Delsarte–Yudin and Cohn–Woo three-point bounds for 54 particles on the sphere S⁵ with the Yukawa repulsion exp(−2.5r)/r

N = 54 classical particles lie on the unit sphere in ℝ⁶, and r is the chord between two. The energy E sums exp(−2.5r)/r over all 1431 pairs, and E₀ is its minimum.

Bounds are rounded outwards (lower ones down, upper ones up). The percentages that pairs and triples leave or close come from the printed bounds.

Write exp(−2.5r)/r as f(t), with t = x·y = 1 − r²/2. The zonal polynomials of S⁵ are P₁ = t, P₂ = (6t² − 1)/5, P₃ = (8t³ − 3t)/5, P₄ = (80t⁴ − 48t² + 3)/35, P₅ = (24t⁵ − 20t³ + 3t)/7, P₆ = (112t⁶ − 120t⁴ + 30t² − 1)/21, … By the addition theorem, each structure factor S_k = 1 + (1/27) Σ_pairs P_k(t) is a sum of squares. For h = Σ c_k P_k,
E = 1458 c₀ − 27 h(1) + Σ_pairs (f − h) + 27 Σ_(k≥1) c_k S_k,
so E₀ ≥ 1458 c₀ − 27 h(1) if h ≤ f and c₁, c₂, … ≥ 0.

Where should h touch f? The uniform moments are ⟨t^j⟩ = 0, 1/6, 0, 1/16, 0, 1/32, … If S₁ to S_m vanished, a particle's 53 partners would have Σ t^j = 54⟨t^j⟩ − 1 = −1, 8, −1, 19/8, −1, 11/16, … up to j = m. Rule m, the Gauss or Radau quadrature for these sums, puts w partners at each root t of a polynomial. As f's derivatives are nonnegative, its Hermite interpolant there is an h ≤ f. Each has c_k ≥ 0, and proves E₀ ≥ 27 Σ w f. The last column is the rule's own 1 + Σ w P_(m+1)(t), which no real configuration can make negative. All entries are calculated from the unrounded t and w.
m | polynomial | t (w) | f(t) | lower bound | S_(m+1)
1 | 53t + 1 | −0.019 (53) | 0.01975 | 28.2 | −9.6
2 | (t + 1)(52t − 7) | −1 (7.17), 0.135 (45.83) | 0.003369, 0.02835 | 35.7 | −9.7
3 | 47t² + 5t − 7 | −0.443 (24.17), 0.336 (28.83) | 0.008425, 0.04872 | 43.42 | −2.5
4 | (t + 1)(56t² − 4t − 7) | −1 (1.53), −0.320 (27.58), 0.391 (23.89) | 0.003369, 0.01060, 0.05741 | 45.071 | −1.4
5 | 72t³ + 40t² − 17t − 5 | −0.747 (5.37), −0.224 (26.25), 0.415 (21.39) | 0.004997, 0.01280, 0.06195 | 45.560 | 1.9
At m = 6, the rule has a root outside (−1, 1). Rule 5 has S₇ = 3.0, S₈ = −0.042, S₉ = −0.15, S₁₀ = 1.5, S₁₁ = 1.2. Imposing S_k ≥ 0 up to k = 20 gives 45.573.

For an explicit h of degree 5, round the nodes to −0.7, −0.7, −0.2, −0.2, 0.4, 0.4 (doubled where h is tangent). Calculated unrounded and shown to 6 decimals, f's divided differences are
order 0: 0.005398, 0.005398, 0.013424, 0.013424, 0.059026, 0.059026
order 1: 0.008907, 0.016051, 0.027256, 0.076004, 0.183897
order 2: 0.014288, 0.02241, 0.081246, 0.179822
order 3: 0.016243, 0.053488, 0.164292
order 4: 0.033859, 0.100731
order 5: 0.060793
h = 0.005398 + 0.008907(t + 0.7) + 0.014288(t + 0.7)² + 0.016243(t + 0.7)²(t + 0.2) + 0.033859(t + 0.7)²(t + 0.2)² + 0.060793(t + 0.7)²(t + 0.2)²(t − 0.4)
= 0.020413 + 0.045014t + 0.065997t² + 0.099682t³ + 0.118969t⁴ + 0.060793t⁵
= 0.038848 + 0.093793 P₁ + 0.114482 P₂ + 0.093965 P₃ + 0.052049 P₄ + 0.017731 P₅.
Here f − h = (t + 0.7)²(t + 0.2)²(t − 0.4)² f⁽⁶⁾(ξ)/720 ≥ 0, h(1) = 0.41087 and E₀ ≥ 45.54.

Could real particles follow rule 5? Call its shells A, B, C. The polynomials ℓ_a = Σ ℓ_ak P_k that are 1 on shell a and 0 on the others are 0.1212 − 0.3149 P₁ + 1.3695 P₂, 0.4295 − 0.9918 P₁ − 2.4911 P₂, 0.4493 + 1.3067 P₁ + 1.1216 P₂. Sums of their products would be uniform averages, so a pair in shell c, at t, would carry 54 Σ ℓ_ak ℓ_bk P_k(t)/n_k − ℓ_a(1)δ_bc − ℓ_b(1)δ_ac triangles with the other sides a and b, where n_k = 1, 6, 20 counts harmonics. The table uses the unrounded t and ℓ, and takes each triangle on one of its sides.
ab on c | Gram determinant | count
AA on A | −1.509 | 0.154
AB on A | −0.416 | −0.565
AC on A | 0.175 | 4.778
BB on A | 0.267 | 11.22
BC on A | 0.358 | 15.592
CC on A | −0.161 | 1.015
BB on B | 0.827 | 11.744
BC on B | 0.769 | 11.21
CC on B | 0.528 | 6.988
CC on C | 0.626 | 11.554
The count is negative for AB on A. The count is positive, although a negative determinant forbids the triangle, for AA on A and CC on A.

For three distinct particles x, y, z let u = x·y, v = x·z, p = y·z − uv and q = (1 − u²)(1 − v²). The zonal polynomials of the azimuths about x become Q₀ = 1, Q₁ = p, Q₂ = (5p² − q)/4, Q₃ = (7p³ − 3pq)/4, Q₄ = (21p⁴ − 14p²q + q²)/8, Q₅ = (33p⁵ − 30p³q + 5pq²)/8, … Averaged over triples, M_k[i, j] = 52⟨u^i v^j Q_k⟩ + ⟨u^(i+j) (1 − u²)^k⟩ is positive semidefinite, by the same addition theorem, and the Gram determinant requires q ≥ p². A semidefinite program adds this up to total degree D, and interval arithmetic verifies its bound.
D | moments | nearest shells t (w) with w > 0.06, uncertified | lower bound | seconds
10 | 66 | −1 (0.1), −0.8 (3.1), −0.5 (5.8), −0.19 (23), 0.42 (21) | 45.615 | 0.9
12 | 101 | …, −0.56 (6.2), −0.2 (23.1), 0.14 (1.3), 0.42 (20.4), 0.62 (0.1) | 45.657 | 2.4
14 | 146 | …, −0.57 (5.1), −0.34 (7.8), −0.14 (17.2), 0.31 (2.9), 0.43 (18.1) | 45.683 | 6.9
16 | 203 | …, −0.44 (7.2), −0.21 (14.1), −0.06 (7.2), 0.4 (12.5), 0.46 (7.9) | 45.717 | 39

The best of 1000 numerical descents has, numerically, 3 kinds of site (40 + 10 + 4), with t from −1 to 0.495. Its verified energy gives 45.717 ≤ E₀ ≤ 45.878. Random positions average 65.90, so the correlation energy (the amount that the upper bound saves) is 20.02. Pairs alone leave 1.5% of the correlation energy. Triples close 13.8% of that at D = 10, 27.5% at D = 12, 36.1% at D = 14 and 47.2% at D = 16, leaving 0.80%.

At D = 14 the gain over pairs (uncertified) falls to 85% without M₀, 42% without M₁, 55% without M₂, 72% without M₃ and 93% without M₄. It stays above 95% without any one of q ≥ p² and M₅. These tests don't cover the other constraints. At D = 16, S₁ to S₉ are 0, 0.00091, 0, 0.0023, 0.091, 2.2, 2.1, 0.63, 0.20 in the relaxed optimum (where 0 means under 10⁻⁴) and 0, 0.00026, 0, 0.010, 0.24, 2.1, 1.8, 0.88, 0.14 in the trial. On the trial, the certificate's slack comes from penalized triangles (38%), M₂ (23%), M₄ (15%), M₃ (8%), M₀ (7%), M₅ (7%) and smaller terms (2%). No pair's slack can exceed the gap, so interval bounds on it show that a ground state has every r ≥ 0.34.